Enclosing the natural occupation numbers of trans-HNSO

HNSO is a chain H–N–S–O with dihedral angle τ (0° is cis), with z pointing from N to S and H in the yz plane on the +y side. It has N–H = 1.03 Å, N–S = 1.54 Å, O–S = 1.47 Å, ∠HNS = 107°, ∠OSN = 114° and τ = 180°. Ĥ is the Coulomb Hamiltonian of 14 electrons (18 more are frozen) in 10 orbitals: 9a′² 10a′² 11a′² 2a″² 12a′² 13a′² 3a″² of Hartree–Fock (RHF) in cc-pVDZ, and the lowest 3 of the 4 virtual combinations closest to the STO-3G space. Its rounded integrals define a finite-basis problem, not the continuum one. Energies are in mEh, with totals counted from E(RHF) = −527.329 Eh. The Fock levels are 9a′ −847 (36% on S), 10a′ −695 (37% on S), 11a′ −619 (50% on O), 2a″ −602 (48% on S), 12a′ −517 (54% on O), 13a′ −439 (38% on N), 3a″ −426 (51% on N), 4a″ 101 (48% on S), 14a′ 441 (40% on S) and 15a′ 499 (59% on S). Percentages are uncertified weights of orbitals on atoms and, below, of vectors in excitations i → a of the RHF determinant (only the largest are listed).

ψ is the lowest of 2528 ¹A′ states (in Cs), and n₁ ≥ … ≥ n₁₀ are the eigenvalues of its spin-summed one-electron density matrix. Given sharp floors L under its energy and β under the next level, bound them from the energies E and occupations of trial states φ: Ritz vectors in the Hartree–Fock determinant's Krylov spaces. Bounds are rounded outwards. Widths are taken from the printed bounds; other table entries, intermediate steps and diagnostics use unrounded values.

As an exception, sums of occupations come from their rounded bounds. The margin (±) from Weyl's inequality is rounded up.

The second ¹A′ level (74% 3a″ → 4a″), rounded down, is β = 204. A verified Cholesky factorization of Ĥ − β plus a rank-one term proves that only ψ lies below it (this step needs the whole matrix, and is not timed below). A converged Temple bound gives L ≈ −88.116. By Eckart, the angle between φ and ψ has sin²θ ≤ (E − L)/(β − L). Half of any orbital's occupation is a probability, sin²α, and no measurement separates two states by more than their angle, so α moves by at most θ. By min–max this holds for each n_k.

Krylov 4 lies 3.3671 above L, so θ ≤ arcsin √(3.3671/292.116) ≈ 0.1076. Its n₈ = 0.0802 has α = 0.2016, so ψ's lies between 2 sin²(0.2016 − θ) and 2 sin²(0.2016 + θ), in [0.017, 0.186]. Its n₇ = 1.9462 has α = 1.4061, so ψ's lies between 2 sin²(1.4061 − θ) and 2 sin²(1.4061 + θ), in [1.855, 1.994]. Weyl's inequality with the trace distance gives only n₈ = 0.0802 ± 0.215, which does not even prove it positive. The last column divides by the uncertified true n₈ = 0.107.
φ | dimension | ms to find φ | E − L | θ ≤ | true θ (uncertified) | n₇ of φ | of ψ | n₈ of φ | of ψ | width/n₈
RHF | 1 | <0.1 | 88.1 | 0.582 | 0.29 | 2 | [1.396, 2] | 0 | [0, 0.604] | 5.6
Krylov 2 | 2 | 8 | 17.1 | 0.245 | 0.15 | 1.9767 | [1.761, 2] | 0.0401 | [0, 0.285] | 2.7
Krylov 4 | 4 | 16 | 3.37 | 0.108 | 0.077 | 1.9462 | [1.855, 1.994] | 0.0802 | [0.017, 0.186] | 1.6
Krylov 6 | 6 | 23 | 0.920 | 0.0562 | 0.042 | 1.9284 | [1.880, 1.965] | 0.0985 | [0.055, 0.153] | 0.92
Krylov 8 | 8 | 31 | 0.203 | 0.0264 | 0.018 | 1.9199 | [1.897, 1.940] | 0.1053 | [0.083, 0.131] | 0.45
Krylov 12 | 12 | 47 | 0.00478 | 0.00405 | 0.0027 | 1.9173 | [1.9140, 1.9205] | 0.1070 | [0.1033, 0.1107] | 0.069
Krylov 16 | 16 | 63 | 0.000161 | 0.000742 | 0.00062 | 1.9173 | [1.9167, 1.9180] | 0.1070 | [0.1063, 0.1077] | 0.013

With Krylov 16's θ ≤ 0.000742:
occupation | φ's natural orbital | in φ | α | in ψ
n₁ | 61% 10a′ | 1.99770 | 1.53685 | [1.99759, 1.99780]
n₂ | 81% 9a′ | 1.99622 | 1.52731 | [1.99609, 1.99635]
n₃ | 66% 12a′ | 1.99231 | 1.50874 | [1.99212, 1.99249]
n₄ | 82% 11a′ | 1.98226 | 1.47647 | [1.98197, 1.98254]
n₅ | 98% 2a″ | 1.97918 | 1.46859 | [1.97887, 1.97948]
n₆ | 87% 13a′ | 1.97801 | 1.46574 | [1.97769, 1.97832]
n₇ | 98% 3a″ | 1.91735 | 1.36608 | [1.9167, 1.9180]
n₈ | 100% 4a″ | 0.10698 | 0.23339 | [0.1063, 0.1077]
n₉ | 93% 15a′ | 0.02890 | 0.12051 | [0.02855, 0.02926]
n₁₀ | 93% 14a′ | 0.02110 | 0.10288 | [0.02079, 0.02141]

The weak occupations, from n₈ on, add up to [0.1556, 0.1584], while 14 less the others gives [0.1550, 0.1590]. Between 0.02 and 1.98, a common rule for choosing active orbitals, lie n₅ to n₁₀, and provably no others. Lowering L by 0.1 would widen n₈ to [0.090, 0.125], by 1 to [0.060, 0.166] and by 10 to [0.005, 0.328].

Varying N–S, with new orbitals, Krylov 16 gives:
N–S | E − L | β − L | θ ≤ | n₇ of φ | of ψ | n₈ of φ | of ψ
1.30 Å | 0.000123 | 339 | 0.000603 | 1.9555 (3a″) | [1.95516, 1.95588] | 0.0649 (4a″) | [0.06442, 0.06529]
1.54 Å | 0.000161 | 292 | 0.000742 | 1.9173 (3a″) | [1.9167, 1.9180] | 0.1070 (4a″) | [0.1063, 0.1077]
1.80 Å | 0.00151 | 223 | 0.00260 | 1.8537 (3a″) | [1.8509, 1.8565] | 0.1754 (4a″) | [0.1725, 0.1785]
2.10 Å | 0.00797 | 171 | 0.00683 | 1.7405 (3a″) | [1.731, 1.750] | 0.2897 (4a″) | [0.280, 0.300]
2.50 Å | 0.0491 | 134 | 0.0192 | 1.5626 (3a″) | [1.530, 1.594] | 0.4697 (4a″) | [0.437, 0.503]

So n₈ rises at each step from 1.30 Å to 2.50 Å.